Stretching zero-point energy of (E)-3-chloroacrolein

Consider the 7 bonds of (E)-3-chloroacrolein (SMILES O=C/C=C/Cl), with the dihedral O–C–C–C near 180°, leaving out all other motion: 1 is C–Cl (1.723 Å, a = 1.74 Å⁻¹); 2 is C–C (1.342 Å, a = 1.87 Å⁻¹); 3 is C–C (1.475 Å, a = 1.92 Å⁻¹); 4 is C–O (1.209 Å, a = 2.21 Å⁻¹); 5 is C–H (1.095 Å, a = 1.93 Å⁻¹); 6 is C–H (1.093 Å, a = 1.9 Å⁻¹); 7 is C–H (1.123 Å, a = 2 Å⁻¹). With Δrᵢ a bond's extension and aᵢ its Morse parameter, let xᵢ = aᵢΔrᵢ ∈ ℝ, pᵢ = −i∂/∂xᵢ and yᵢ = 1 − exp(−xᵢ). Wilson's kinetic matrix and B3LYP/def2-SVP force constants, rounded and without couplings under 0.4%, give symmetric matrices g and f. In cm⁻¹, H = p·gp + y·fy, with

p·gp = 5.71p₁² + 9.82p₂² + 10.4p₃² + 12p₄² + 67.5p₅² + 65.5p₆² + 72.5p₇² − 5.2p₁p₂ − 3.8p₁p₅ − 5.1p₂p₃ − 5.4p₂p₅ − 5.3p₂p₆ − 6.7p₃p₄ − 4.7p₃p₆ − 4.5p₃p₇ − 6.4p₄p₇,
y·fy = 33400y₁² + 67700y₂² + 33500y₃² + 70300y₄² + 37700y₅² + 39200y₆² + 28900y₇² + 7300y₁y₂ − 1900y₁y₃ + 1500y₁y₄ + 1300y₁y₅ + 350(y₁y₇ + y₃y₆) + 5600y₂y₃ − 2300y₂y₄ + 930y₂y₅ + 12000y₃y₄ + 1700y₃y₇ + 6800y₄y₇.

Bound its lowest eigenvalue E. All claims are about this model, not about experiment.

Bounds, including any figure marked "at least", are rounded outwards (lower ones down, upper ones up); within lower bounds, ε and d·η/2 are rounded up, and the bonds' energies down. The percentages below come from the printed numbers.

Uncoupled, each bond would be a Morse oscillator with energy √(gᵢᵢfᵢᵢ) − gᵢᵢ/4, in all 435.281 + 812.906 + 587.654 + 915.477 + 1578.352 + 1585.998 + 1429.373 = 7345.041. Since |2gᵢⱼpᵢpⱼ| ≤ ε(gᵢᵢpᵢ² + gⱼⱼpⱼ²) for ε = |gᵢⱼ|/√(gᵢᵢgⱼⱼ), and likewise for f, paying for the cross terms leaves the shares (0.555, 0.189, 0.274, 0.591, 0.798, 0.804, 0.809) of the gᵢᵢ and (0.853, 0.837, 0.755, 0.767, 0.971, 0.995, 0.89) of the fᵢᵢ. So E ≥ 299.68 + 323.83 + 267.75 + 616.61 + 1390.74 + 1420.02 + 1213.58 = 5532.21, and with one quantum in bond 3 the next level is at least 6063.44.

Completing a square with any vector field F(x) gives p·gp ≥ div F − F·g⁻¹F. Take F = N(y − η) for a matrix N with diagonal d, so that div F = Σdᵢ(1 − yᵢ), and put η = f⁻¹d/2. What remains is a quadratic form, and

E ≥ tr N − d·η/2 whenever f − Nᵀg⁻¹N ⪰ 0.

For N = diag(282.4, 466.4, 334.7, 755.4, 1467.9, 1454.5, 1361.3) that matrix has the pivots 16900, 37800, 19400, 15200, 3130, 2210, 4.46, and E ≥ 6122.6 − 46.61. The choice N = √(gf) makes the matrix vanish. Its trace is half the sum of the harmonic frequencies 782.1, 1067.5, 1636.0, 1821.3, 2886.7, 3193.0, 3213.7, which before their rounding is at least 7300.16. It has d = (416.03, 793.49, 554.54, 899.23, 1593.36, 1600.62, 1442.89) and η = (0.00520, 0.00525, 0.00642, 0.00471, 0.0210, 0.0204, 0.0242), whose unrounded values give d·η/2 ≤ 57.55.

From above, take the product of exp(−bᵢ(1 − mᵢ)xᵢ + bᵢyᵢ), with b = (76.48, 83.03, 56.76, 76.54, 23.63, 24.46, 19.97) and means ⟨y⟩ = m = (0.0055, 0.00538, 0.00694, 0.0048, 0.021, 0.0204, 0.0242). Its energy is 3644.65 (kinetic) + 3644.73 (variances) + 58.23 (m·fm). Ritz's method multiplies it by polynomials in y. Each distance below is to the best opposite bound, 7242.61 or 7242.96, relative to the anharmonic correction 57.55.

method | bound | distance | time
N diagonal | ≥ 6075.99 | 2030% | 50 ms
N on bonds that meet (25 entries) | ≥ 7167.9 | 130% | 40 ms
N full (49 entries) | ≥ 7242.61 | 0.61% | 20 ms
degree 0 (1 function) | ≤ 7347.7 | 183% | 60 ms
degree 2 (36 functions) | ≤ 7250.0 | 13% | 60 ms
degree 4 (330 functions) | ≤ 7243.43 | 1.4% | 70 ms
degree 6 (1716 functions) | ≤ 7242.99 | 0.66% | 100 ms
degree 8 (6435 functions) | ≤ 7242.96 | 0.61% | 300 ms

Temple's inequality cannot start, since 6063.44 is 1180 below the trial energy. So 7242.61 ≤ E ≤ 7242.96 for (E)-3-chloroacrolein, and the uncoupled value is too high by at least 100.

Forcing some entries of N to zero, and maximizing its trace again, shows what the 5 kinds of pair with the largest |NᵢⱼNⱼᵢ| are worth; the loss is the fall in the lower bound. Couplings are relative to the geometric mean of the diagonal, and the correlation of the y's is the Ritz state's.

pairs | bonds | in g | in f | correlation | loss
(1,2) | C–Cl, C–C | −0.347 | 0.077 | −0.214 | 170
(2,3) | C–C, C–C | −0.252 | 0.059 | −0.166 | 120
(3,4) | C–C, C–O | −0.300 | 0.124 | −0.212 | 130
(2,6) | C–C, C–H | −0.104 | 0 | −0.051 | 99
(2,5) | C–C, C–H | −0.105 | 0.009 | −0.054 | 91

For other masses, recalculate the full N, and the Ritz value at degree 8 with b and m adapted to the new g. A deuteron on bond 5 makes g₅₅ = 36.37 and 6821.24 ≤ E ≤ 6821.60. A deuteron on bond 6 makes g₆₆ = 35.33 and 6820.11 ≤ E ≤ 6820.47. A deuteron on bond 7 makes g₇₇ = 39.07 and 6860.54 ≤ E ≤ 6860.89. In this model deuterium therefore prefers bond 6 (C–H), by at least 0.77 cm⁻¹.

Gaps and ratios use the printed bounds unless stated. Intermediate decimals and uncertified values are each rounded from full precision. The final lower bound is that of the full N, kept to eight decimals.